XY network of six spins with a mode that stretches two bonds

With Pauli matrices X, Y, Z, and no cut-off on the quanta, whose energy is the unit,
H = h + a†a + gV(a + a†), g = 0.2,
h = 0.5(X₁ + X₂ + X₃ + X₄ + X₅ + X₆) − 0.25(X₁X₂ + Y₁Y₂ + X₂X₃ + Y₂Y₃ + X₂X₄ + Y₂Y₄ + X₂X₆ + Y₂Y₆ + X₃X₄ + Y₃Y₄ + X₃X₅ + Y₃Y₅ + X₄X₅ + Y₄Y₅),
V = X₁X₂ + Y₁Y₂ + X₄X₅ + Y₄Y₅.
Enclose the lowest energy E.

Bounds are rounded outwards (lower ones down, upper ones up). Gaps come from the printed numbers.

h has the lowest level −4.880. With |A|² = A†A, dropping |a + gV|² leaves h − 0.04V² ≥ −5.185, where
V² = 4 − 2(Z₁Z₂ + Z₄Z₅) + 2(X₁X₂X₄X₅ + X₁X₂Y₄Y₅ + Y₁Y₂X₄X₅ + Y₁Y₂Y₄Y₅).
The bound ignores the commutators
C = [h, V] = i(Y₁Z₂ + Z₁Y₂ + Y₄Z₅ + Z₄Y₅) + 0.5i(X₁Z₂Y₃ − Y₁Z₂X₃ + X₁Z₂Y₄ − Y₁Z₂X₄ + X₁Z₂Y₆ − Y₁Z₂X₆ − X₂Z₄Y₅ + Y₂Z₄X₅ − X₃Y₄Z₅ − X₃Z₄Y₅ + Y₃X₄Z₅ + Y₃Z₄X₅),
D = [V, C] = −2(X₁ + X₂ + X₄ + X₅) + X₂X₃ + Y₂Y₃ + X₂X₆ + Y₂Y₆ + X₃X₄ + Y₃Y₄ + X₃X₅ + Y₃Y₅ + 2(X₂X₄ + Y₂Y₄) − 2(X₁Z₂Z₄X₅ + Y₁Z₂Z₄Y₅),
C†C = 7 − X₂ − X₄ − X₆ − 3X₃ + 2X₁X₂ − 0.5(Z₁Z₃ + Z₁Z₄ + Z₁Z₆ − X₂X₃ − Y₂Y₃ + Z₂Z₅ − X₃X₄ − Y₃Y₄ + Z₃Z₄ + Z₃Z₅ − X₃X₆ − Y₃Y₆ − Y₄Y₅ − X₄X₆ − Y₄Y₆) + 2.5X₄X₅ − X₁X₂X₃ − Y₁X₂Y₃ − X₁X₂X₄ − Y₁X₂Y₄ + X₁Z₂Z₅ − X₁X₂X₆ − Y₁X₂Y₆ + Z₁Z₄X₅ − X₂X₄X₅ − Y₂X₄Y₅ − Y₃X₄Y₅ − Y₃Y₄X₅ − 2X₃X₄X₅ − 0.5(X₁Z₂X₃Z₅ + Y₁Z₂Y₃Z₅ − X₁X₂X₄X₅ − X₁Y₂X₄Y₅ − X₁Z₂X₄Z₅ − X₁Z₂Z₄X₅ − Y₁X₂Y₄X₅ − Y₁Y₂Y₄Y₅ − X₂X₃X₄X₅ − X₂Y₃Y₄X₅ − Y₂X₃X₄Y₅ − Y₂Y₃Y₄Y₅) + 2.5(Y₁Z₂Y₄Z₅ + Y₁Z₂Z₄Y₅) + 2(Z₁Y₂Y₄Z₅ + Z₁Y₂Z₄Y₅) + X₁Z₂Y₃Y₄Z₅ + X₁Z₂Y₃Z₄Y₅ + Y₁Z₂Y₃X₄Z₅ + Y₁Z₂Y₃Z₄X₅ − Z₁Y₂X₃Y₄Z₅ − Z₁Y₂X₃Z₄Y₅ + Z₁Y₂Y₃X₄Z₅ + Z₁Y₂Y₃Z₄X₅ + X₁Z₂Y₄Z₅Y₆ + X₁Z₂Z₄Y₅Y₆ − Y₁Z₂Y₄Z₅X₆ − Y₁Z₂Z₄Y₅X₆ − 2(Y₁Z₂X₃Y₄Z₅ + Y₁Z₂X₃Z₄Y₅) − 0.5(X₁Z₂X₃Y₄Z₅Y₆ + X₁Z₂X₃Z₄Y₅Y₆ − X₁Z₂Y₃X₄Z₅Y₆ − X₁Z₂Y₃Z₄X₅Y₆ − Y₁Z₂X₃Y₄Z₅X₆ − Y₁Z₂X₃Z₄Y₅X₆ + Y₁Z₂Y₃X₄Z₅X₆ + Y₁Z₂Y₃Z₄X₅X₆).

Eigenstates have ⟨[H, Va]⟩ = ⟨(C − V)a − gV²⟩ = 0. Adding cg times this and its adjoint turns the square into |a + g(1 − c)V − gcC|², and leaves h − g²[(1 + c²)V² − c(1 − c)D + c²C†C]. Its lowest level, a lower bound on E for any c, is at least −5.161 at c = 0.05, −5.147 at 0.1, −5.142 at 0.15, −5.148 at 0.2 and −5.163 at 0.25 (near the best of eleven values tried, 10 ms in all). For c = 0.15 the operator is
h − 0.0409V² + 0.0051D − 0.0009C†C.

The adiabatic bound works with the coordinate q = (a + a†)/2 instead. The zero-point energy of an oscillator of frequency κ gives a†a ≥ (1 − κ²)q² − (1 − κ)/2, and what is left can be minimized at each q. The lowest level of h + 0.4qV is concave in q, so it lies above its chords, and its slope is at most 1.6 in size. At q = −1, −0.8, …, 1 it is at least −5.874, −5.662, −5.456, −5.257, −5.065, −4.881, −4.703, −4.533, −4.371, −4.217, −4.071. With κ = 0.5 the worst piece is −4.838 + 1.03q + 0.75q² − 0.25, at q ≈ −0.687, so E ≥ −5.442. A finer and wider grid gives −5.441 at κ = 0.5, and a coherent state at q = −0.5 gives E ≤ −5.105.

Ritz gives −5.073 with 1 quantum, −5.1145 with 2 and −5.122229 with 4. From below, E ≥ x if every 64×64 pivot Fₙ = h + n − x − (n + 1)g²VFₙ₊₁⁻¹V is positive, where a completed square shows Fₙ ≥ n/2 for large n. With that and Ritz at 15 quanta, E is in [−5.1223201, −5.1223200] (60 ms). Relative to the shift from h's level (≈ 0.242) the gaps are 26% (square), 8.1% (commutator) and 132% (adiabatic).

uncertified means | h | V² | D | C†C
lowest level at c = 0 | −4.86 | 8.05 | 14.41 | 26.19
at c = 0.15 | −4.86 | 8.11 | 14.34 | 26.35
Ritz state, with ⟨a†a⟩ ≈ 0.25 | −4.85 | 8.10 | 14.24 | 26.64

As g varies, with the lower bounds on the left:
g | square | commutator (c) | adiabatic (κ) | E | coherent state
0.05 | −4.898 | −4.896 (0.15) | −4.999 (0.88) | [−4.895, −4.894] | −4.892
0.1 | −4.953 | −4.942 (0.15) | −5.129 (0.75) | [−4.937, −4.936] | −4.932
0.15 | −5.047 | −5.023 (0.15) | −5.274 (0.65) | [−5.012, −5.011] | −5.001
0.2 | −5.185 | −5.142 (0.15) | −5.441 (0.5) | [−5.123, −5.122] | −5.105
0.3 | −5.616 | −5.530 (0.15) | −5.873 (0.3) | [−5.487, −5.486] | −5.452
0.4 | −6.317 | −6.194 (0.15) | −6.542 (0.15) | [−6.123, −6.122] | −6.078